Electrons at fillings 2/11, 1/3 and 1/2 of bilayer graphene's N = 2 Landau level, between two metal gates

Spin-polarized electrons on the infinite plane are confined to bilayer graphene's N = 2 Landau level, with ν particles per flux quantum. Lengths are in magnetic lengths ℓ, and energies in e²/ℓ. Metal planes lie at distance 5 on both sides. The pair potential is v(r) = Σⱼ (−1)ʲ/√(r² + 100j²), summed over all integers j, with transform v̂(k) = 2π tanh(5k)/k. The level's form factor is F = 1 − (1/2)x + (1/16)x², with x = k². We bound ε, the least interaction energy per particle less the uniform mean field, in this projected model.

Bounds are rounded outwards: lower ones and their terms down, and upper ones (the trial states' energies) up. Gaps and percentages come from the printed numbers.

The guiding centres Rⱼ have a structure factor s = ⟨|Σⱼ exp(ik·Rⱼ)|²⟩/N ≥ 0, averaged over angles and without the mean density's peak. Write x = k² and [f] = ∫s f exp(−x/2) dx. A particle has on average aₘ = 2ν − 2(−1)ᵐ + [Lₘ] ≥ 0 partners of relative angular momentum m, with Laguerre's Lₘ(x). The statistics make aₘ = 0 for even m. With U = (1 − (1/2)x + (1/16)x²)² v̂/(4π), ε = ε₀ + [U]/2, where ε₀ = −½∫U exp(−x/2) dx = −0.30771, rounded down. Since s ≥ 0, any W ≤ U has [W] ≤ [U]. A certificate is a W whose moment the constraints bound from below. Interval arithmetic proves each inequality for all x > 0.

Those are the pair constraints. For three-fermion operators O, ⟨O†O + OO†⟩ ≥ 0 gives matrix conditions on the same unknowns. T2 is for a pair with odd m and a hole with angular momentum j about it, up to some m + j. Its diagonal is aₘ/4 + [ψ] ≥ 1, where ψ = 2(i!/(i + l)!) xˡ Lᵢ⁽ˡ⁾(x)² exp(−x/2), i = min(m, j) and l = |m − j|. T1 is for three particles, up to some total angular momentum, and starts with 3a₁ + a₃ ≥ 16 − 16/(3ν).

ν = 2/11.
W = 0.2175L₀ + 0.1278L₁ + 0.0775L₂ + 0.0256L₃ + 0.0233L₄ + 0.0052L₅ = 0.4769 − 0.4788x + 0.3461x²/2 − 0.1708x³/6 + 0.0493x⁴/24 − 0.0052x⁵/120 ≤ U

x | 0.5 | 1 | 1.4 | 2 | 4 | 5.4 | 7 | 10
U | 0.4138 | 0.1582 | 0.0754 | 0.0221 | 0 | 0.0032 | 0.0598 | 0.8005
W | 0.2773 | 0.1447 | 0.0753 | 0.0152 | −0.0099 | 0.0027 | 0.0444 | 0.7356

So [W] = 0.3194 − 0.9538ν + 0.1278a₁ + 0.0256a₃ + 0.0052a₅, and ε ≥ −0.30771 + 0.07299 = −0.23472.

ν = 1/3.
W = 0.0951L₀ + 0.0492L₁ + 0.0312L₂ + 0.0116L₄ + 0.0009L₅ = 0.188 − 0.1625x + 0.1098x²/2 − 0.0554x³/6 + 0.0161x⁴/24 − 0.0009x⁵/120 ≤ U

x | 0.5 | 1 | 2.4 | 4 | 7.7 | 10 | 15 | 22.3
U | 0.4138 | 0.1582 | 0.0083 | 0 | 0.1319 | 0.8005 | 7.383 | 46.39
W | 0.1194 | 0.0718 | 0.0082 | −0.0105 | 0.1316 | 0.7780 | 7.206 | 46.01

So [W] = 0.1756 − 0.376ν + 0.0492a₁ + 0.0009a₅, and ε ≥ −0.30771 + 0.02513 = −0.28258.

ν = 1/2. Use T2 for m = 1 and j = 4, with ψ = (1/12)x³(4 − x)² exp(−x/2). The optimum with pair constraints alone violates it, with a₁/4 + [ψ] = 0.529.
W = 0.1477L₀ + 0.0993L₁ + 0.0489L₂ + 0.031L₃ + 0.0227L₄ − 0.0018L₆ + 0.0252ψ = 0.3478 − 0.3701x + 0.2511x²/2 − 0.0858x³/6 − 0.0043x⁴/24 + 0.0108x⁵/120 − 0.0018x⁶/720 + 0.0252ψ ≤ U

x | 0.5 | 1 | 2.4 | 5 | 7 | 10 | 18.9
U | 0.4138 | 0.1582 | 0.0083 | 0.0009 | 0.0598 | 0.8005 | 22.14
W | 0.1948 | 0.1003 | 0.0082 | 0.0003 | −0.0118 | 0.1195 | 22.14

So [W] ≥ 0.01713 + 0.0252(a₁/4 + [ψ] − 1) + 0.031(3a₁ + a₃ − 16/3), and ε ≥ −0.30771 + 0.00856 = −0.29915.

Upper bounds come from Hartree–Fock states. Uniform occupation gives νε₀, and each density wave adds its direct energy less its exchange. Laughlin's 1/p state has aₘ = 0 for m < p, so its energy is at most the largest that the constraints then allow. Two crystals that converged poorly, and one with nearly the same aₘ as another, are left out.

State | ν = 2/11 | ν = 1/3 | ν = 1/2
uniform occupation | −0.0559 | −0.1025 | −0.1538
stripes | −0.1773 (period 5.3) | −0.2224 (period 4.5) | −0.2485 (period 4.3)
triangular Wigner crystal | −0.2145 | −0.2470 | −0.2569
Laughlin fluid | −0.0313 (1/5 with quasiholes) | −0.1280 (1/3) | –
triangular crystal of 2-particle bubbles | – | −0.2173 | −0.2520
triangular crystal of 3-particle bubbles | – | −0.1754 | −0.2397
triangular crystal of 4-particle bubbles | – | – | −0.2230
domains of Laughlin's 1/3 and 2/3 | – | – | −0.0490

Optimized lower bounds follow, first from the pair constraints up to a given m, and last with one group of them left out.

Constraints | ν = 2/11 | ν = 1/3 | ν = 1/2 | Time
s ≥ 0 alone | −0.3078 | −0.3078 | −0.3078 | –
m ≤ 1 | −0.3018 | −0.3070 | −0.3078 | 0.03 s
m ≤ 3 | −0.2661 | −0.2955 | −0.3078 | 0.05 s
m ≤ 5 | −0.2345 | −0.2825 | −0.3078 | 0.04 s
m ≤ 7 | −0.2309 | −0.2811 | −0.3055 | 0.04 s
m ≤ 11 | −0.2305 | −0.2805 | −0.3054 | 0.07 s
m ≤ 15 | −0.2304 | −0.2801 | −0.3054 | 0.1 s
m ≤ 19 | −0.2303 | −0.2801 | −0.3054 | 0.1 s
pairs and T1 to 15 | −0.2303 | −0.2801 | −0.2929 | 0.2 s
pairs and T2 to 4 | −0.2303 | −0.2801 | −0.3050 | 0.1 s
pairs and T2 to 10 | −0.2301 | −0.2782 | −0.2897 | 0.3 s
pairs and T1 to 15 and T2 to 16 | −0.2295 | −0.2741 | −0.2881 | 1.5 s
m ≤ 19 without the statistics' zeros | −0.2304 | −0.2817 | −0.3056 | –
m ≤ 19 without aₘ ≥ 0 | −0.3040 | −0.3047 | −0.3054 | –

With gaps relative to the best trial state's gain over uniform occupation:
At ν = 2/11, −0.2295 ≤ ε ≤ −0.2145 (9.5%); T1 and T2 close 5.1% of the gap that pairs leave.
At ν = 1/3, −0.2741 ≤ ε ≤ −0.2470 (19%); T1 and T2 close 18% of the gap that pairs leave.
At ν = 1/2, −0.2881 ≤ ε ≤ −0.2569 (30%); T1 and T2 close 36% of the gap that pairs leave.

The first amplitudes at the relaxations' optima are uncertified, and 0 means under 0.0005.

m | 1 | 3 | 5 | 7
pseudopotential Vₘ | 0.342 | 0.179 | 0.116 | 0.0795
ν = 2/11: aₘ with pair constraints | 0 | 0 | 0 | 0
with T1 and T2 | 0 | 0 | 0 | 0.57
in the best trial state | 0.01 | 0.09 | 0.46 | 1.09
ν = 1/3: aₘ with pair constraints | 0 | 1.19 | 1.85 | 4.10
with T1 and T2 | 0 | 1.64 | 1.89 | 0.98
in the best trial state | 0.28 | 1.40 | 2.08 | 1.52
ν = 1/2: aₘ with pair constraints | 0.17 | 4.70 | 1.36 | 0
with T1 and T2 | 0.72 | 3.18 | 2.02 | 1.30
in the best trial state | 1.18 | 2.57 | 1.99 | 1.50